The second electron miniband of a nonpolar GaN/AlGaN superlattice with three layers in 6.7 nm

At zero in-plane momentum, an electron's envelope u(z) has H = −(d/dz) p (d/dz) + V, with p = (38.1/m) meV nm² for a relative mass m. These model layers repeat without end:

layer | material | d (nm) | V (meV) | m
1 | Al0.25Ga0.75N | 1.2 | 400 | 0.23
2 | GaN | 4 | 0 | 0.2
3 | Al0.1Ga0.9N | 1.5 | 160 | 0.21

Enclose miniband 2 for all Bloch vectors, in meV.

All bounds are rounded outwards (lower ones down, upper ones up). Widths, gaps and percentages come from the printed bounds.

A free (Neumann) cut lets u jump, so it can only lower the levels. A hard (Dirichlet) one forces u = 0, and can only raise them. Neither leaves any dependence on the Bloch vector. Cutting all three interfaces leaves boxes with levels V + p(jπ/d)², from j = 0 if free and j = 1 if hard. Here p ≈ 165.652, 190.50, 181.4286 and pπ²/d² ≈ 1135.4, 117.51, 795.83. Rounded outwards, the free levels start 0, 117, 160 and the hard ones 118, 471, 956.

Each level is certified by a count. A layer's solution with end values u and w gives ⟨H − E⟩ = a(u² + w²) − 2buw, where q = √(|E − V|/p), a = pq cot qd and b = pq/sin qd (hyperbolic if E < V). Adding these forms gives an exact Schur complement, a cyclic matrix in which neighbouring interfaces couple by −b (the last by +b if u is antiperiodic). So the levels below E number Σ ⌊qd/π⌋, over layers with E > V, plus that matrix's negative pivots (Wittrick–Williams).

By Floquet theory the bottom of miniband 2 is the second antiperiodic level. At E = 182.3, with p and q unrounded in the later columns:

layer | E − V | q | qd | a | b
1 | −217.7 | 1.1464 | 1.376 | 215.80 | 102.51
2 | 182.3 | 0.9782 | 3.913 | 191.66 | −267.32
3 | 22.3 | 0.3506 | 0.526 | 109.59 | 126.71

From the interface before layer 1, the diagonal is 325.39, 407.46, 301.25 and the corner entry 126.71. These rounded entries have pivots 325, 375, 0.30, of the same signs as the exact ones, so the count is 1 + 0 = 1 and the bottom is above 182.3.

The top of miniband 2 is the second periodic level. At E = 219.1:

layer | E − V | q | qd | a | b
1 | −180.9 | 1.0450 | 1.254 | 203.80 | 107.55
2 | 219.1 | 1.0724 | 4.290 | 91.88 | −224.01
3 | 59.1 | 0.5707 | 0.856 | 89.85 | 137.10

From the interface before layer 1, the diagonal is 293.65, 295.68, 181.73 and the corner entry −137.10. These rounded entries have pivots 294, 256, −0.14, of the same signs as the exact ones, so the count is 1 + 1 = 2 and the top is below 219.1.

Bisecting on the same count gives the levels for each choice of cut:

cut at | bottom ≥ | top ≤ | excess over the last row's width | time
every interface | 117 | 471 | 865% | –
middle of layer 1 only | 180.9 | 222.3 | 13% | 34 ms on average
middle of layer 2 only | 62 | 241 | 388% | –
middle of layer 3 only | 174.4 | 249.1 | 104% | –
no cut | 182.37 | 219.07 | – | 39 ms

The free cut in layer 1 loses about 1.5 at the bottom. Adding γu² just after it and subtracting γu² just before it changes nothing in the uncut crystal, but makes the bound 182.03 at γ = 19, 182.37 at γ = 37 and 180.71 at γ = 74 meV nm. These γ are chosen from the uncut crystal's edge state, as about half, once and twice its p(du/dz)/u ≈ 37.2 there.

With no cut, the bottom is also at most 182.38 and the top at least 219.06, so the width lies in [36.68, 36.70]. Miniband 1 ends in [57.03, 57.04], so the gap below lies in [125.33, 125.35]. Miniband 3 starts in [335.65, 335.66], so the gap above lies in [116.58, 116.60].